A particle in a wavy disc with the harmonics 2 and 4

A hard wall follows (ρ cos t, ρ sin t), with ρ = 1 + 0.15 cos 2t − 0.1 cos 4t. Bound the lowest eigenvalue λ of the continuum −∇² inside.

Bounds, including those on the sums u and v, are rounded outwards (lower ones down, upper ones up). Percentages come from the printed bounds.

The area is 1.01625π, so Faber–Krahn gives λ ≥ 5.690. In polar coordinates, these two sums solve −∇²ψ = k²ψ exactly, for k = 2.41 and 2.59:

u = J₀(2.41r) + 0.5 J₂(2.41r) cos 2θ − 2.2 J₄(2.41r) cos 4θ + 7.8 J₆(2.41r) cos 6θ
v = J₀(2.59r) + 0.6 J₂(2.59r) cos 2θ − 1.7 J₄(2.59r) cos 4θ + 4.8 J₆(2.59r) cos 6θ

Along the part of the wall that symmetry doesn't repeat, with each term rounded to four decimals and left out if that gives zero:

t | r | u on the wall | v on the wall
0° | 1.050 | −0.0634 + 0.2251 − 0.1690 + 0.0352 = 0.0279 | −0.1510 + 0.2828 − 0.1653 + 0.0322 = −0.0013
7.5° | 1.058 | −0.0732 + 0.2187 − 0.1502 + 0.0260 = 0.0213 | −0.1603 + 0.2742 − 0.1468 + 0.0238 = −0.0091
15° | 1.080 | −0.0980 + 0.1989 − 0.0927 = 0.0082 | −0.1838 + 0.2481 − 0.0904 = −0.0261
22.5° | 1.106 | −0.1271 + 0.1648 − 0.0332 = 0.0045 | −0.2108 + 0.2043 − 0.0302 = −0.0367
30° | 1.125 | −0.1474 + 0.1177 + 0.1059 − 0.0515 = 0.0247 | −0.2294 + 0.1451 + 0.1027 − 0.0468 = −0.0284
37.5° | 1.125 | −0.1478 + 0.0609 + 0.1836 − 0.0365 = 0.0602 | −0.2298 + 0.0751 + 0.1780 − 0.0332 = −0.0099
45° | 1.100 | −0.1204 + 0.1969 = 0.0765 | −0.2047 + 0.1915 = −0.0132
52.5° | 1.048 | −0.0608 − 0.0582 + 0.1453 + 0.0246 = 0.0509 | −0.1485 − 0.0731 + 0.1421 + 0.0225 = −0.0570
60° | 0.975 | 0.0289 − 0.1057 + 0.0658 + 0.0233 = 0.0123 | −0.0609 − 0.1349 + 0.0649 + 0.0214 = −0.1095
67.5° | 0.894 | 0.1359 − 0.1364 + 0.0101 = 0.0096 | 0.0473 − 0.1768 + 0.0093 = −0.1202
75° | 0.820 | 0.2375 − 0.1505 − 0.0358 = 0.0512 | 0.1530 − 0.1973 − 0.0358 = −0.0801
82.5° | 0.769 | 0.3097 − 0.1539 − 0.0491 − 0.0043 = 0.1024 | 0.2294 − 0.2032 − 0.0492 − 0.0040 = −0.0270
90° | 0.750 | 0.3356 − 0.1540 − 0.0518 − 0.0052 = 0.1246 | 0.2571 − 0.2039 − 0.0520 − 0.0049 = −0.0037

A fine grid with a bound on the second derivative proves u ≥ 0.0035 and v ≤ −0.0011 on the whole wall. As v(0) = 1, a nodal domain of v lies inside, so λ ≤ 2.59² = 6.7081. If u were negative somewhere inside, that nodal domain would have the level 2.41², and so by Faber–Krahn an area of at least 0.9957π. For r ≤ 0.2, |Jₘ(x)| ≤ (x/2)ᵐ/m! gives u ≥ J₀(0.482) − 0.015 > 0. The remaining area 0.97625π is too small. So u is positive, and by Barta λ ≥ 2.41² = 5.8081. Linear programs for the coefficients, which must leave a margin for the gaps in the grid, give:

highest order | lower | upper | gap/upper | time
0 | 4.5 | 10.3 | 56% | 0.2 s
2 | 4.77 | 7.72 | 38% | 0.3 s
4 | 5.73 | 6.76 | 15% | 0.4 s
8 | 6.00 | 6.49 | 7.6% | 0.5 s
14 | 6.14 | 6.35 | 3.3% | 0.7 s
22 | 6.200 | 6.285 | 1.4% | 1.1 s
34 | 6.211 | 6.274 | 1.0% | 1.7 s

The best lower bound, 6.211, beats Faber–Krahn by 9.2%.